Slowest relaxation of a stirred mixture of 3 species

N particles react by
A + B ⇌ A + C, k = 1 forward, 1 back
A + C ⇌ 2B, k = 1 forward, 2 back
A + C ⇌ B + C, k = 1 forward, 2 back
2B ⇌ B + C, k = 2 forward, 2 back
B + C ⇌ 2C, k = 1 forward, 1 back
at rates k·nn′/N, or k·n(n − 1)/N for like reactants. Bound the master equation's least nonzero decay rate Δ, over all compositions, as N → ∞.

All bounds are rounded outwards (lower ones down, upper ones up). The percentage width comes from the printed bounds.

Write dp/dt = −Hp/N. Detailed balance holds at A:B:C = 2:1:1, so H is similar to a sum of positive terms hᵢⱼ, one for each pair of particles. Two particles: H = [[1,−1,0,0,0], [−1,3,−4,−2,0], [0,−1,8,−2,0], [0,−1,−4,5,−2], [0,0,0,−1,2]] on AB,AC,BB,BC,CC; and H = 0 on any other pair. So a pair term has norm at most 9.92.

Upper bounds. The fractions obey a′ = −2ac + 2b² + 2bc, b′ = −ab + 4ac − 6b² − bc + c², c′ = ab − 2ac + 4b² − bc − c². Near an equilibrium, linear observables are eigenfunctions up to an error of order 1/√N, so each nonzero eigenvalue x of the linearized dynamics is at least Δ. Among the species present, its matrix is minus the Jacobian. For absent species it is instead minus the rate matrix of one such particle in that background, which counts as lost when a reaction leaves two of them. For example, by composition A:B:C,
1:0:0 has [[0,0,0], [0,1,−1], [0,−1,3]], x(x² − 4x + 2) = 0, so Δ ≤ 2 − √2 ≤ 0.5858.
2:1:1 has [[2,−6,2], [−3,15,−9], [1,−9,7]]/4, x(x² − 6x + 3) = 0, so Δ ≤ 3 − √6 ≤ 0.5506.

Lower bounds. H² sums products of pair terms that coincide (≥ 0), share one particle (T) or are disjoint (R ≥ 0). If T + tR ≥ κH for n particles and some fixed t, averaging over the n-subsets of N particles gives T + tR(n − 3)/(N − 3) ≥ κH(N − 2)/(n − 2). For large N the left side is at most H², so Δ ≥ κ/(n − 2). For n = 3, κ is the least generalized eigenvalue away from the zero mode. On the class of connected states on which H acts:
AAB,AAC,ABB,ABC,ACC,BBB,BBC,BCC,CCC: H = [[2,−2,0,0,0,0,0,0,0], [−2,6,−4,−2,0,0,0,0,0], [0,−2,10,−3,0,0,0,0,0], [0,−2,−6,9,−4,−12,−4,0,0], [0,0,0,−2,8,0,−4,−4,0], [0,0,0,−1,0,24,−4,0,0], [0,0,0,−1,−2,−12,18,−6,0], [0,0,0,0,−2,0,−6,12,−6], [0,0,0,0,0,0,0,−2,6]], T = [[4,−8,4,2,0,0,0,0,0], [−8,20,−16,−10,4,24,8,0,0], [2,−8,46,−25,8,24,8,0,0], [2,−10,−50,72,−38,−240,−32,32,0], [0,2,8,−19,50,72,−36,−40,12], [0,2,4,−20,12,408,−116,20,0], [0,2,4,−8,−18,−348,270,−110,24], [0,0,0,8,−20,60,−110,120,−66], [0,0,0,0,2,0,8,−22,30]], κ = −0.1782
That proves nothing.

Lower bounds on Δ as n grows. Knabe's version uses only the n-particle gap ε and the pair term's norm, and the other columns are κ/(n − 2):
n | largest matrix | gap ε of H ≥ | Knabe (ε − 9.92)/(n − 2) | t = 0 | t = 1 | t = 100 | seconds
3 | 9 | 1.494 | none | fails (≈ −0.18) | fails (≈ −0.18) | fails (≈ −0.18) | 0.02
4 | 14 | 1.731 | none | fails (≈ −0.094) | fails (≈ −0.047) | 0.223 | 0.02
5 | 20 | 1.953 | none | fails (≈ −0.051) | 0.0179 | 0.303 | 0.03
7 | 35 | 2.461 | none | fails (≈ −0.0062) | 0.0976 | 0.415 | 0.03
10 | 65 | 3.458 | none | 0.0260 | 0.179 | 0.504 | 0.05
15 | 135 | 5.754 | none | 0.0506 | 0.282 | 0.5440 | 0.1
25 | 350 | 11.74 | 0.0791 | 0.0701 | 0.413 | 0.5484 | 1

So 0.5484 ≤ Δ ≤ 0.5506, a width of 0.40% of the upper bound. A worst state (uncertified) at n = 25, t = 100 has mean composition 50:24:26%, against 50:25:25% for the best equilibrium above.